A sum of squares for two coupled anharmonic coordinates

(a) A particle in two dimensions has H = −∇² + V with V = x⁴/2 + x²y²/2 + 4y⁴ + y²/2 (ħ²/2m = 1). E₀ is its lowest energy. Enclose E₀ between a sum of squares and a Gaussian.
(b) As in (a), with V = x⁴/2 + x²y²/2 + 4y⁴ + 2y².
(c) As in (a), with V = x⁴/2 + x²y²/2 + 4y⁴ + 9y².

Bounds are rounded outwards (lower ones down, upper ones up). Gaps and percentages come from the rounded numbers as printed.

(a) For any real vector field W, H = ΣAᵢ†Aᵢ + U with Aᵢ = ∂ᵢ + Wᵢ and U = V + div W − |W|². So E₀ ≥ min U.

W = (x, y) has div W = 2 and |W|² = x² + y², so
  U = x⁴/2 + x²y²/2 + 4y⁴ − x² − y²/2 + 2
    = (1/2)(x² + y²/2 − 1)² + 31y⁴/8 + 3/2
and E₀ ≥ 3/2 = 1.5.

W = (3x/4, 7y/4) has div W = 5/2 and |W|² = 9x²/16 + 49y²/16, so
  U = x⁴/2 + x²y²/2 + 4y⁴ − 9x²/16 − 41y²/16 + 5/2
    = (1/2)(x² + y²/2 − 9/16)² + (31/8)(y² − 73/248)² + 995/496
and E₀ ≥ 995/496 > 2.006.

Upper bound. Let ψ² be Gaussian with variances (α, β) and mean 0, so that its kinetic energy is 1/(4α) + 1/(4β). Here ⟨V⟩ = 3α²/2 + αβ/2 + 12β² + β/2. With α = 2/5 and β = 1/5, E₀ ≤ (5/8 + 5/4) + (6/25 + 1/25 + 12/25 + 1/10) = 547/200 = 2.735.

So 2.006 ≤ E₀ ≤ 2.735, a gap of 27% of the zero-point energy. Numerically (uncertified) E₀ ≈ 2.6853. On the same scale the lower bounds 1.500 and 2.006 miss it by 44% and 25%, and the upper by 1.9%.

(b) W = (x, y) has div W = 2 and |W|² = x² + y², so
  U = x⁴/2 + x²y²/2 + 4y⁴ − x² + y² + 2
    = (1/2)(x² + y²/2 − 1)² + (31/8)(y² + 6/31)² + 42/31
and E₀ ≥ 42/31 > 1.354.

W = (2x/3, 2y) has div W = 8/3 and |W|² = 4x²/9 + 4y², so
  U = x⁴/2 + x²y²/2 + 4y⁴ − 4x²/9 − 2y² + 8/3
    = (1/2)(x² − 4/9)² + 4(y² − 1/4)² + x²y²/2 + 751/324
and E₀ ≥ 751/324 > 2.317.

Upper bound. Here ⟨V⟩ = 3α²/2 + αβ/2 + 12β² + 2β. With α = 2/5 and β = 1/5, E₀ ≤ (5/8 + 5/4) + (6/25 + 1/25 + 12/25 + 2/5) = 607/200 = 3.035.

So 2.317 ≤ E₀ ≤ 3.035, a gap of 24% of the zero-point energy. Numerically (uncertified) E₀ ≈ 2.9941. On the same scale the lower bounds 1.354 and 2.317 miss it by 55% and 23%, and the upper by 1.4%.

(c) W = (x, y) has div W = 2 and |W|² = x² + y², so
  U = x⁴/2 + x²y²/2 + 4y⁴ − x² + 8y² + 2
    = (1/2)(x² − y²/2 − 1)² + (31/8)(y² − 2/31)² + x²y² + 8y² + 46/31
and E₀ ≥ 46/31 > 1.483.

W = (3x/4, 13y/4) has div W = 4 and |W|² = 9x²/16 + 169y²/16, so
  U = x⁴/2 + x²y²/2 + 4y⁴ − 9x²/16 − 25y²/16 + 4
    = (1/2)(x² + y²/2 − 9/16)² + (31/8)(y² − 41/248)² + 1853/496
and E₀ ≥ 1853/496 > 3.735.

Upper bound. Here ⟨V⟩ = 3α²/2 + αβ/2 + 12β² + 9β. With α = 2/5 and β = 3/20, E₀ ≤ (5/8 + 5/3) + (6/25 + 3/100 + 27/100 + 27/20) = 2509/600 < 4.182.

So 3.735 ≤ E₀ ≤ 4.182, a gap of 11% of the zero-point energy. Numerically (uncertified) E₀ ≈ 4.1493. On the same scale the lower bounds 1.483 and 3.735 miss it by 64% and 10%, and the upper by 0.79%.